Weighted clusters for the transverse-field Ising antiferromagnet on the J₁–J₂ face-centred cubic lattice, J = (1, 0.2), h = 5

Spins 1/2 with Pauli matrices X, Y, Z sit on the infinite J₁–J₂ face-centred cubic lattice. Its 3D cell has one site (A), and A(1,0,0) is A shifted by (1,0,0) cells. Each cell's nine bonds form two symmetry classes:
class 1, J₁ = 1: A–A(1,0,0), A–A(0,1,0), A–A(0,0,1), A–A(1,−1,0), A–A(1,0,1), A–A(0,1,1) (first neighbours, making a connected net)
class 2, J₂ = 0.2: A–A(1,1,1), A–A(1,−1,1), A–A(1,−1,−1) (second neighbours, making separate nets)
H = Σ J ZᵢZⱼ − h Σ Xᵢ counts each bond once, with h = 5. Bound the ground-state energy per site, e.

Bounds are rounded outwards (lower ones down, upper ones up). Unless stated otherwise, gaps and percentages come from the printed numbers.

Let z₁, z₂ be the means of ⟨ZZ⟩ over each class and x that of ⟨X⟩ over the sites. Then e = 6z₁ + 0.6 z₂ − 5x. A site's X term anticommutes with its half of its bonds, of norm 6.6. Their squares add, so e ≥ −√(5² + 6.6²) ≥ −8.2801.

Any state bounds e from above. These repeat a unit along the given cell vectors, perhaps with commuting or disjoint gates on top, so that interval arithmetic can evaluate them on the infinite lattice.
optimized unit | repeated by | e ≤
one unentangled spin | (1,0,0) (0,1,0) (0,0,1) | −5 + 10⁻⁶
one spin with 9 commuting gates exp(−iθSᶻSᶻ), one a bond, in local axes | (1,0,0) (0,1,0) (0,0,1) | −5.2068
one 16-site cluster | (3,−1,1) (1,1,3) (0,2,0) | −5.1164
one 16-site cluster joined by four 4-site gates | (3,−1,1) (1,1,3) (0,2,0) | −5.1717

For Anderson's cluster bound, spread one cell's total couplings, 6 for z₁, 0.6 for z₂ and −5 for x, over the matching terms in a cluster, to make an operator W. Averaged over its symmetry copies, ⟨W⟩ = e in the ground state, so e ≥ λ for its lowest eigenvalue λ. The weights can be tuned, and other terms added with weights that cancel over equivalent places, since neither changes that average. These are six of 50 clusters tried with tuned weights, each the best trade-off of bound and simplicity in its size range, except V, picked as a weaker contrast:
I, a 5-site simplex: A, A(1,0,0), A(0,0,−1), A(1,−1,0), A(0,−1,−1)
II, a class-1 tetrahedron with three of its 36 neighbours: A, A(1,0,0), A(0,1,0), A(0,0,−1), A(−1,1,0), A(−1,0,−1), A(−1,1,−1)
III, a 5-site simplex with four of its 38 neighbours: A, A(1,0,0), A(0,0,−1), A(1,−1,0), A(0,−1,−1), A(0,1,0), A(0,−1,0), A(1,0,1), A(−1,0,−1)
IV, a triangle with eight of its 34 neighbours: A, A(1,0,0), A(0,−1,−1), A(0,0,−1), A(1,−1,0), A(−1,0,0), A(0,1,1), A(0,1,0), A(0,−1,0), A(1,0,1), A(−1,0,−1)
V, a 6-site simplex with five of its 38 neighbours: A, A(1,0,0), A(0,0,−1), A(1,−1,0), A(0,−1,−1), A(1,−1,−1), A(−1,−2,−2), A(−1,−1,−1), A(0,−2,−1), A(−1,−1,−2), A(0,−2,−2)
VI, A with twelve of its 18 neighbours: A, A(1,0,0), A(−1,0,0), A(0,1,0), A(0,−1,0), A(0,0,1), A(0,0,−1), A(1,−1,0), A(−1,1,0), A(1,0,1), A(−1,0,−1), A(0,1,1), A(0,−1,−1)

The table has certified lower bounds on e, with the number of free weights in brackets. The gap is from a row's best bound to the best trial state's energy, relative to that energy's magnitude, 5.2068.
cluster | sites | bonds by class | equal weights | tuned weights | added pair terms | added three-site terms | gap | seconds
I | 5 | 8+2 | −5.6864 | −5.5585 (2) | −5.5579 (4) | −5.5573 (11) | 6.7% | 0.1
II | 7 | 15+3 | −5.5092 | −5.4711 (5) | −5.3959 (11) | −5.3930 (40) | 3.6% | 0.5
III | 9 | 20+6 | −5.5087 | −5.3997 (6) | −5.3343 (14) | −5.3297 (59) | 2.4% | 4
IV | 11 | 26+9 | −5.4984 | −5.3522 (16) | −5.3054 (52) | not run | 1.9% | 5
V | 11 | 24+10 | −5.5414 | −5.4129 (6) | −5.3623 (14) | −5.3615 (52) | 3.0% | 6
VI | 13 | 36+12 | −5.4260 | −5.3035 (2) | −5.3019 (4) | not run | 1.8% | 5
On VI, tuned weights close 56% of the gap from −5.4260 and added pair terms 0.73%. The 9 sites of III beat the 11 of V by 0.0318.

Number the sites of III from 1 to 9. Each row's terms share its weight evenly.
for | terms | equal weight | mean in a ground state of that W | tuned weight
z₁ | 1–2, 1–3, 1–4, 1–5 | 1.2 | −0.075 | 2.5
z₁ | 1–6, 1–7, 1–8, 1–9 | 1.2 | −0.160 | 1.5
z₁ | 2–3, 2–4, 3–5, 4–5 | 1.2 | −0.158 | 1
z₁ | 2–6, 2–8, 3–6, 3–9, 4–7, 4–8, 5–7, 5–9 | 2.4 | −0.154 | 1
z₂ | 2–5, 3–4 | 0.2 | −0.010 | 0.4
z₂ | 6–8, 6–9, 7–8, 7–9 | 0.4 | −0.003 | 0.2
x | 1 | −5/9 | 0.908 | −3
x | 2, 3, 4, 5 | −20/9 | 0.924 | −1.9
x | 6, 7, 8, 9 | −20/9 | 0.947 | −0.1
Equal weights let z₁ be −0.160 on 1–6 but −0.075 on the equivalent 1–2. Tuning gives these two terms the weights 0.38 and 0.63, and both means become −0.103 in a mixture of the tuned W's lowest states. With these rounded weights, interval Cholesky factorization proves W ≥ −5.4021, so e ≥ −5.4021. The table's −5.3997 comes from a separate certificate, with the weights tuned to seven decimals.

That optimum still tells apart operators that the lattice makes equivalent. Added terms equalize the sets (a) and (b) in turn, each the best of up to four tried, using four of the eight further free weights.
set | added terms | mean just before its turn | weight
(a) | Y₁Y₂, Y₁Y₄, Y₁Y₃, Y₁Y₅ | 0.146 | 2.43
(a) | Y₁Y₆, Y₁Y₈, Y₁Y₇, Y₁Y₉ | 0.106 | −1.56
(a) | Y₂Y₃, Y₂Y₄, Y₃Y₅, Y₄Y₅ | 0.143 | 0.53
(a) | Y₂Y₈, Y₃Y₆, Y₄Y₈, Y₅Y₇, Y₂Y₆, Y₄Y₇, Y₃Y₉, Y₅Y₉ | 0.123 | −1.4
(b) | Y₃Y₄, Y₂Y₅ | −0.011 | −0.23
(b) | Y₆Y₈, Y₇Y₈, Y₆Y₉, Y₇Y₉ | 0.054 | 0.23
The nine earlier weights are now 5, −0.29, 1.85, −0.56, 0.56, 0.04, −3.02, −1.79, −0.19. With this rounding, W ≥ −5.3346, so e ≥ −5.3346, a gain of 0.0675. With unrounded weights, the two steps bring 87% and 13% of the gain. The table's −5.3343 comes from a separate certificate, with all 14 free weights tuned to seven decimals.

The best lower bound is the table's entry for VI with added pair terms, whose certificate isn't printed. So −5.3019 ≤ e ≤ −5.2068, which is 0.2068 to 0.3019 below the unentangled state's −5.
uncertified mean | optimum of cluster VI | best trial state | difference × coefficient in e
z₁ | −0.0839 | −0.0595 | 0.1464
z₂ | −0.0737 | 0.0111 | 0.0509
x | 0.9509 | 0.9712 | −0.1015
The last column adds up to 0.0958, which differs from cluster VI's gap of 0.0951 owing to rounding.

Retuning cluster IV, without added terms, at other values of h gives these bounds, beside its uncertified means:
h | e ≥ | z₁ | z₂ | x
2 | −2.6741 | −0.19 | 0.02 | 0.79
3 | −3.5144 | −0.14 | −0.03 | 0.88
4 | −4.4176 | −0.12 | −0.06 | 0.92
6 | −6.3048 | −0.08 | −0.07 | 0.96
7 | −7.2688 | −0.07 | −0.08 | 0.97
9 | −9.2178 | −0.06 | −0.07 | 0.98
Used as a trial state at another h, the original ground state has energy e + (−x)(h − 5), which can't be below that row's bound. Since e ≤ −5.2068, h = 3 gives x ≥ (−3.5144 + 5.2068)/2 ≥ 0.846.